Bose–Hubbard model on the triangular lattice at fixed chemical potential: moment bootstrap

Each site of the infinite triangular lattice holds any number of bosons, n = b†b. A site has 6 neighbours.
H = −Σ_⟨ij⟩ (b_i†b_j + h.c.) + 6 Σ n_i(n_i − 1) − 5 Σ n_i.
Bound e, the lowest energy per site over all particle numbers.

Bounds and proved ranges are rounded outwards (lower ends down, upper ends up). Gaps come from the rounded bounds.

For a first lower bound, dropping (b_i − b_j)†(b_i − b_j) ≥ 0 from every bond leaves 6n(n − 1) − 11n on each site. For n = 0, 1, 2, … this convex function starts 0, −11, −10, 3, so e ≥ −11.

Trial states give the upper bounds −7.553 from a mean-field product with ⟨n⟩ = 1.22 and |⟨b⟩| = 0.99; −7.604 from a product of clusters of 4 sites.

The bootstrap works with the moments of a large periodic lattice's ground state, which stays a ground state when averaged over the space group, complex conjugation and the global phase. Let 1 be a neighbour of site 0, and average over the choices. Then
e = −5⟨n⟩ + 6⟨b†²b²⟩ − 6⟨b₀†b₁⟩.
Minimizing this under constraints that the ground state obeys gives a lower bound. For any operators O, the matrix ⟨O†O′⟩ is positive (positivity), and ⟨[H, O]⟩ = 0 (stationarity). As no O can lower the energy, the matrix G(O, O′) = ½⟨O†[H, O′] + O′†[H, O]⟩ is positive too (stability). For example,
G(b, b) = 5⟨n⟩ − 12⟨b†²b²⟩ + 6⟨b₀†b₁⟩
G(b†, b†) = −5 + 19⟨n⟩ + 12⟨b†²b²⟩ − 6⟨b₀†b₁⟩
G(n, n) = 6⟨b₀†b₁⟩
G(b², b²) = −2⟨b†²b²⟩ − 24⟨b†³b³⟩ + 12⟨b₀†²b₀b₁⟩
G(b†b², b†b²) = −7⟨b†²b²⟩ − 31⟨b†³b³⟩ − 12⟨b†⁴b⁴⟩ + 12⟨b₀†²b₀b₁⟩ + 6⟨b₀†³b₀²b₁⟩
G(b†², b†²) = 4 + 152⟨n⟩ + 146⟨b†²b²⟩ + 24⟨b†³b³⟩ − 24⟨b₀†b₁⟩ − 12⟨b₀†²b₀b₁⟩
G(b, b†b²) = −7⟨b†²b²⟩ − 12⟨b†³b³⟩ + 6⟨b₀†²b₀b₁⟩

The first rung is positivity for the operators 1, b₀², b₀³, and b, b† and n on site 0 and its 6 neighbours. Later rungs add stationarity and stability, which grow with the moments in use, and these groups of operators with their adjoints (not counting any that the first rung has):
hops (12 operators): b_i†b_j, n_j on bonds at site 0
far (24 operators): b within two steps
cubics (62 operators): b_i, n_i b_i, n_i b_j, b_i†b_j² on the hops' bonds
pairs (25 operators): b_i², b_i b_j there
quartics (37 operators): b_i†²b_i², b_i†²b_i b_j, n_i n_j there
integers: ⟨O†(n₀ − m)(n₀ − m − 1)O′⟩ is positive, for m = 0…3 and O of degree 2 or less
Each dual certificate is checked in interval arithmetic. Its residual is controlled by a priori bounds ⟨b†ᵏbᵏ⟩ ≤ 2.0, 1.8, 1.3, 1.3, … for k = 1, 2, …, which follow from G(bᵏ, bᵏ) ≥ 0.

Each row keeps the earlier constraints. Where there was a choice, the first column shows the gap that each candidate would leave, and the best was taken. Gaps to −7.604 are relative to the size of the best trial state's hopping energy, which is 5.87.
gap if added | added | moments | largest matrix | e ≥ | gap | seconds (other candidates excluded)
– | first rung | 9 | 8 | −12.042 | 76% | 0.02
– | stationarity and stability | 14 | 8 | −12.042 | 76% | 0.02
hops 15%, far 76%, cubics 17%, pairs 76%, quartics 51%, integers 58% | hops | 61 | 20 | −8.504 | 15% | 0.06
far 15%, cubics 9.8%, pairs 11%, quartics 7.9%, integers 15% | quartics | 168 | 57 | −8.065 | 7.9% | 0.1
far 7.9%, cubics 7.1%, pairs 7.8%, integers 7.5% | cubics | 406 | 57 | −8.019 | 7.1% | 0.9
far 5.7%, pairs 7.1%, integers 6.9% | far | 527 | 57 | −7.938 | 5.7% | 2
pairs 5.7%, integers 5.6% | integers | 527 | 57 | −7.933 | 5.6% | 2
– | pairs | 527 | 57 | −7.930 | 5.6% | 2
The last rung has 51 stationarity equations. Its gap is 11% without stability, 9.8%* without quartics, 8.2% without hops, 7.4% without cubics, 6.9% without far, 5.7% without integers and still 5.6% without pairs or without stationarity. An asterisk means that the solver stalled short of the optimum, and the entry is the best that was certified with those constraints or some of them.

Some optimal moments of the first and last rungs follow. They are uncertified, and quantities at an optimum use their unrounded values. Extremizing a moment on the last rung, with the energy held below the best trial state's, proves a range for it. A dash marks a first-rung moment that isn't in e.
moment | first rung | last rung | proved range
⟨n⟩ | 1.42 | 1.24 | 1.13 to 1.33
⟨b†²b²⟩ | 0.59 | 0.71 | 0.51 to 0.88
⟨b₀†b₁⟩ | 1.42 | 1.00 | 0.82 to 1.09
⟨n₀n₁⟩ | – | 1.47 | 1.22 to 1.70
⟨b†³b³⟩ | – | 0.16 | 0.08 to 0.23
At the last optimum, G(b, b†b²)² ≤ G(b, b) G(b†b², b†b²) reads 1.59² ≤ 3.67 × 2.35. The density is strictly between 1 and 2, which excludes a Mott insulator of integer filling. In all, −7.930 ≤ e ≤ −7.604. Fitted to the last rung's moments, the operator A ≈ b₀ + 1.03n₀b₀ − 0.28 Σ_j b_j + 0.038n₀ Σ_j b_j − 0.093 Σ_j n_j b_j has ⟨A†A⟩ = 0.00011 before rounding, against 1.2 for its first term alone, so its square is a nearly tight constraint.

With stationarity, stability, hops, quartics and cubics added, at other chemical potentials:
coefficient of Σ n | e ≥ | trial state's e | ⟨n⟩
1 | −2.13 | −1.83 | 0.54 to 0.85
−2 | −4.69 | −4.31 | 0.80 to 1.12
−8 | −12.14 | −11.66 | 1.33 to 1.64
−11 | −17.04 | −16.52 | 1.59 to 1.90